Consistent marginals for the spin-½ XXZ two-leg ladder

Each cell n ∈ ℤ has spins aₙ and bₙ of length ½ (ħ = 1), and

H = Σₙ [aˣₙaˣₙ₊₁ + aʸₙaʸₙ₊₁ + bˣₙbˣₙ₊₁ + bʸₙbʸₙ₊₁ + 3 (aᶻₙaᶻₙ₊₁ + bᶻₙbᶻₙ₊₁) + 0.5 (aˣₙbˣₙ + aʸₙbʸₙ) + 1.5 aᶻₙbᶻₙ].

Bound the ground-state energy per cell, e, by requiring a cluster's density matrix to look translation invariant.

Gaps and percentages come from the printed, rounded numbers, unless stated otherwise.

On the consecutive sites b₁, a₂, b₂, a₃, b₃, a₄ (written b₁…a₄), sharing each term equally among its copies gives

K = (1/2) (aˣ₂aˣ₃ + aʸ₂aʸ₃ + aˣ₃aˣ₄ + aʸ₃aʸ₄ + bˣ₁bˣ₂ + bʸ₁bʸ₂ + bˣ₂bˣ₃ + bʸ₂bʸ₃) + (3/2) (aᶻ₂aᶻ₃ + aᶻ₃aᶻ₄ + bᶻ₁bᶻ₂ + bᶻ₂bᶻ₃) + (1/4) (aˣ₂bˣ₂ + aʸ₂bʸ₂ + aˣ₃bˣ₃ + aʸ₃bʸ₃) + (3/4) (aᶻ₂bᶻ₂ + aᶻ₃bᶻ₃),

whose translates add up to H. The sectors of K begin at −1.684 for total Sᶻ = 0 (20 states), −2.0736 for ±1 (15), −0.196 for ±2 (6) and 1.875 for ±3 (1). So e ≥ −2.0736 (bounds are verified and rounded outwards). Averaged over translations, the true state has the same reduced density matrix (marginal) on b₁…a₃ and b₂…a₄, and minimizing ⟨K⟩ under that condition raises the bound to −2.0229. To see what matters, each row below requires one more operator to have the same mean on all its copies in the cluster. Each was picked for its gain and simplicity, from up to 13 tried at that step.

operator | copies' means in the previous optimal density matrix | e ≥ | part of the full gain so far | lost if only this row is dropped (from unrounded values)
bᶻₙaᶻₙ₊₁ | 0.216, 0.187, 0.216 | −2.0297 | 87% | 92%
aᶻₙaᶻₙ₊₁ | −0.234, −0.224 | −2.0284 | 89% | 12%
aˣₙaˣₙ₊₁ + aʸₙaʸₙ₊₁ | −0.133, −0.167 | −2.0243 | 97% | 8%
bˣₙaˣₙ₊₁ + bʸₙaʸₙ₊₁ | 0.024, 0.015, 0.023 | −2.0231 | 99.6% | 2%

The multipliers of these conditions add terms that cancel between translates. Rounded, they give the certificate

K′ = 0.7 (aˣ₂aˣ₃ + aʸ₂aʸ₃) + 0.3 (aˣ₃aˣ₄ + aʸ₃aʸ₄) + 0.5 (bˣ₁bˣ₂ + bʸ₁bʸ₂) + 0.5 (bˣ₂bˣ₃ + bʸ₂bʸ₃) + 0.5 aᶻ₂aᶻ₃ + 2.5 aᶻ₃aᶻ₄ + 1.5 bᶻ₁bᶻ₂ + 1.5 bᶻ₂bᶻ₃ + 0.25 (aˣ₂bˣ₂ + aʸ₂bʸ₂) + 0.25 (aˣ₃bˣ₃ + aʸ₃bʸ₃) + 0.75 aᶻ₂bᶻ₂ + 0.75 aᶻ₃bᶻ₃ + bᶻ₁aᶻ₂ − 2.7 bᶻ₂aᶻ₃ + 1.7 bᶻ₃aᶻ₄ + 0.1 (bˣ₁aˣ₂ + bʸ₁aʸ₂) − 0.2 (bˣ₂aˣ₃ + bʸ₂aʸ₃) + 0.1 (bˣ₃aˣ₄ + bʸ₃aʸ₄).

The sectors of K′ begin at −2.020 for total Sᶻ = 0, −2.02362 for ±1, −0.253 for ±2 and 1.875 for ±3. So e ≥ −2.0237. The last row's −2.0231 uses the multipliers before rounding, and the full −2.0229 uses all the conditions, in separate certificates.

Matrix-product states of bond dimension χ give e ≤ −1.939 (χ = 2), −1.9947 (χ = 4) and −1.9952 (χ = 8 to 32). The best product state found has −1.8750, so the correlation energy is about 0.1202. The table's three lower bounds impose no condition, equal means for the terms of H, and equal marginals. The gap from the third to −1.9952 is given relative to the correlation energy.

best cluster tried of each length | states | no condition | terms of H | marginals | gap | time
a₁…b₂ | 16 | −2.580 | −2.580 | −2.580 | 487% | 0.3 s
a₁…a₃ | 32 | −2.254 | −2.251 | −2.248 | 210% | 0.03 s
b₁…a₄ | 64 | −2.0736 | −2.072 | −2.0229 | 23% | 0.04 s
a₁…a₄ | 128 | −2.068 | −2.021 | −2.015 | 16% | 0.09 s
a₁…b₄ | 256 | −2.075 | −2.015 | −2.015 | 16% | 0.2 s
a₁…a₅ | 512 | −2.047 | −2.0029 | −1.9995 | 3.6% | 3 s

Hence −1.9995 ≤ e ≤ −1.9952. The lower bound comes from the marginals on a₁…a₅, by a separate certificate that is not printed. On a₁…a₅, operators outside H close 44% of the gap left at −2.0029.

uncertified mean | optimum on 6 spins | on 9 | trial state
aˣₙaˣₙ₊₁ + aʸₙaʸₙ₊₁ | −0.144 | −0.115 | −0.108
bˣₙbˣₙ₊₁ + bʸₙbʸₙ₊₁ | −0.144 | −0.121 | −0.108
aᶻₙaᶻₙ₊₁ | −0.231 | −0.235 | −0.236
bᶻₙbᶻₙ₊₁ | −0.231 | −0.234 | −0.236
aˣₙbˣₙ + aʸₙbʸₙ | −0.058 | −0.044 | −0.043
aᶻₙbᶻₙ | −0.214 | −0.222 | −0.227
bᶻₙaᶻₙ₊₁ | 0.211 | 0.220 | 0.225
bˣₙaˣₙ₊₁ + bʸₙaʸₙ₊₁ | 0.015 | 0.011 | 0.010

The optimum has entropy 1.21 bits on b₁…a₄ but 1.49 on b₁…a₃, a drop that no translation-invariant state can have. On a₁…a₅ the drop is 0.27 bits.

With coefficient g on O = aᶻₙbᶻₙ, equal marginals within a₁…b₄ and freshly optimized trial states with χ ≤ 16 give:

g | e ≥ | e ≤ | product state | gap | ⟨O⟩ at the optimum | in the trial state
0.375 | −1.814 | −1.748 | −1.594 | 43% | −0.114 | −0.209
0.75 | −1.869 | −1.828 | −1.688 | 29% | −0.170 | −0.217
1.5 | −2.015 | −1.9952 | −1.8750 | 16% | −0.211 | −0.227
2.25 | −2.180 | −2.167 | −2.062 | 12% | −0.226 | −0.233
3 | −2.3514 | −2.3435 | −2.2500 | 8.4% | −0.233 | −0.236